Choosing moments to bound the energy of a C₁₂H₁₂ non-Kekulé diradical with one hexagon in the Hubbard model

The molecule is C₁₂H₁₂, with the SMILES [CH2]C(=C)c1ccccc1C([CH2])=C. Its 12 carbons, numbered in that order, have one π orbital each, and the 12 bonds are 1–2–3, 4–5–…–11, 2–4, 4–9 and 10–12. The Hamiltonian is H = −t Σ hᵢⱼ + U Σ nᵢ↑nᵢ↓, where hᵢⱼ = Σσ (c†ᵢσ cⱼσ + h.c.) hops along a bond. Here t = 1 and U = 4, so energies are in units of t.

E₀ is the lowest energy of this finite lattice model with 12 π electrons. Which of 10 families of constraints raise a lower bound on it most cheaply?

Bounds are rounded outwards (lower ones down, upper ones up). Unless stated otherwise, gaps and percentages come from the printed numbers.

The Hückel levels are ±2.323, ±1.695, ±1.545, ±0.902, ±0.729 and 0 (twice), so 12 free electrons leave an open shell, with two in the two orbitals at 0, at a total of −14.39. With the interaction, the best determinant found, which breaks spin symmetry with |n↑ − n↓| up to 0.89, gives E₀ ≤ −5.536, and a Lanczos vector of spin 0 over 853,776 determinants gives E₀ ≤ −6.702. Their difference, 1.166, serves as the correlation energy.

A ground state makes the matrix ⟨A†B⟩ positive semidefinite for A, B in any list of operators, and has ⟨A†(Σnᵢ − 12)⟩ = 0, so the least ⟨H⟩ under these conditions is a lower bound. The first list has 1, cᵢσ, nᵢ, nᵢ↑nᵢ↓, cᵢ↑cᵢ↓, the spins Sᵢ and their adjoints. Averaging over spin rotations, particle–hole conjugation and the eight permutations of the atoms that preserve H leaves 124 unknown moments, and the bound is −14.388, which up to rounding is no better than dropping the interaction. No state has the optimal moments found. They make atom 2 empty, single and double with probabilities p₀ = 0.000, p₁ = 1.000 and p₂ = 0.000, for which Cauchy–Schwarz limits √(⟨h₁₂⟩² + ⟨h₂₃⟩² + ⟨h₂₄⟩²) to √(8p₁)(√p₀ + √p₂) = 0.00, yet they have √(1.318² + 1.318² + 0.714²) = 2.00.

At atom 2 the equations of motion are
  [c₂↑, H] = −c₁↑ − c₃↑ − c₄↑ + 4n₂↓c₂↑,
  [n₂↓c₂↑, H] = 4n₂↓c₂↑ − (n₂↓c₁↑ − S⁻₂c₁↓ + c†₁↓c₂↑c₂↓) − (n₂↓c₃↑ − S⁻₂c₃↓ + c†₃↓c₂↑c₂↓) − (n₂↓c₄↑ − S⁻₂c₄↓ + c†₄↓c₂↑c₂↓).
They suggest some of these 10 candidates, each taken together with adjoints, spin-rotated images and i ↔ j:
- Hubbard operators: nᵢ↓cᵢ↑ on the 12 atoms
- hops: Σσ c†ᵢσ cⱼσ on the 12 bonds
- triplet pairs: cᵢ↑cⱼ↑ on the 12 bonds
- spin-dressed electrons: Sᶻᵢcⱼ↑ + S⁻ᵢcⱼ↓ on the 12 bonds
- pair-dressed holes: c†ⱼ↓cᵢ↑cᵢ↓ on the 12 bonds
- exchange operators: Sᵢ·Sⱼ on the 12 bonds
- spin twists: Sᵢ×Sⱼ on the 12 bonds
- distant charge dressings: nᵢcₖ↑ on the 16 pairs i, k two bonds apart
- distant pairs: cᵢσ cₖσ′ on the 16 pairs i, k two bonds apart
- two-site density matrices: ρ ⪰ 0 on the 12 bonds

Each round tries every candidate left. The table gives the share of the remaining gap that it closes, and in brackets the moments that it adds. Of those that close at least 2% and a third of the round's largest share, the best per added moment is kept. A row ends when its family is kept. We stop after six rounds. Figures for sets whose bounds aren't printed use unrounded values.

candidate | round 1 | round 2 | round 3 | round 4 | round 5 | round 6
Hubbard operators | 85% (36) | 77% (30)
hops | 47% (93) | 32% (93) | 0% (93) | 0% (93) | 0% (93) | 3% (75)
triplet pairs | 0% (26) | 0% (26) | 0% (26) | 0% (26) | 0% (26) | 0% (26)
spin-dressed electrons | 0% (91) | 43% (85) | 56% (126)
pair-dressed holes | 50% (79) | 24% (79) | 10% (120) | 3% (199) | 3% (199) | 5% (177)
exchange operators | 0% (67) | 0% (67) | 0% (67) | 0% (67) | <0.1% (60) | 0% (60)
spin twists | 0% (26) | 23% (26) | 11% (26) | 22% (26)
distant charge dressings | 0% (134) | 4% (134) | 6% (186) | 4% (291) | 4% (291) | 7% (278)
distant pairs | 0% (159) | 9% (159) | 3% (146) | 27% (146) | 7% (146)
two-site density matrices | 36% (6)

round | added | moments | largest block | seconds for the kept set | E₀ ≥ | gap/correlation energy
1 | two-site density matrices | 130 | 6 | 0.2 | −11.632 | 423%
2 | Hubbard operators | 160 | 10 | 0.2 | −7.843 | 98%
3 | spin-dressed electrons | 286 | 20 | 0.3 | −7.206 | 43%
4 | spin twists | 312 | 20 | 0.3 | −7.093 | 34%
5 | distant pairs | 458 | 20 | 0.3 | −7.066 | 31%
6 | hops | 533 | 20 | 0.6 | −7.054 | 30%

The spin-dressed electrons work together with the two-site density matrices: they raise the bound by under 0.001 in round 1, but by 2.124 in round 2. Once the Hubbard operators are in, the gain from hops falls from 1.570 to under 0.001. Leaving one family out of the final set multiplies its gap by 1.01 (two-site density matrices), 2.3 (Hubbard operators), 2.7 (spin-dressed electrons), 1.01 (spin twists), 1.11 (distant pairs) and 1.03 (hops).

Here are some uncertified moments of the optima found, beside the symmetry-averaged trial state's. Spin correlations are left out where the energy needn't fix them yet.

moment | round 1 | round 2 | round 6 | trial state
⟨n₁↑n₁↓⟩ | 0.047 | 0.046 | 0.057 | 0.057
⟨n₂↑n₂↓⟩ | 0.047 | 0.118 | 0.119 | 0.119
⟨n₄↑n₄↓⟩ | 0.045 | 0.105 | 0.121 | 0.128
⟨n₅↑n₅↓⟩ | 0.062 | 0.091 | 0.104 | 0.111
⟨n₆↑n₆↓⟩ | 0.062 | 0.094 | 0.105 | 0.111
⟨h₁₂⟩ | 1.169 | 1.057 | 0.989 | 0.998
⟨h₂₄⟩ | 1.081 | 0.764 | 0.726 | 0.619
⟨h₄₅⟩ | 1.132 | 0.993 | 1.007 | 1.004
⟨h₄₉⟩ | 1.056 | 0.903 | 0.935 | 0.966
⟨h₅₆⟩ | 1.321 | 1.077 | 1.075 | 1.068
⟨h₆₇⟩ | 1.321 | 1.051 | 1.040 | 1.032
⟨S₁·S₂⟩ | – | – | −0.342 | −0.350
⟨S₂·S₄⟩ | – | – | −0.175 | −0.113
⟨S₄·S₅⟩ | – | – | −0.306 | −0.288
⟨S₄·S₉⟩ | – | – | −0.263 | −0.260
⟨S₅·S₆⟩ | – | – | −0.348 | −0.334
⟨S₆·S₇⟩ | – | – | −0.330 | −0.314

With the multipliers checked in interval arithmetic, the families kept give −7.054 ≤ E₀ ≤ −6.702. For other values of U, here is the bracket with the first list and Hubbard operators, and the share of it that one more family closes.

U | 1 | 2 | 8 | 16
E₀ ≤ | −11.853 | −9.742 | −3.806 | −1.979
E₀ ≥ | −12.143 | −10.365 | −5.074 | −2.849
hops | 0% | 0% | 0% | 0%
triplet pairs | 0% | 0% | 0% | 0%
spin-dressed electrons | 64% | 60% | 55% | 58%
pair-dressed holes | 12% | 10% | 5% | 2%
exchange operators | 0% | 0% | 0% | 0%
spin twists | 0% | 0% | 0% | 0%
distant charge dressings | 26% | 14% | 2% | 0.5%
distant pairs | 0% | 0% | 0% | 0%
two-site density matrices | 0% | 0% | 0% | 0%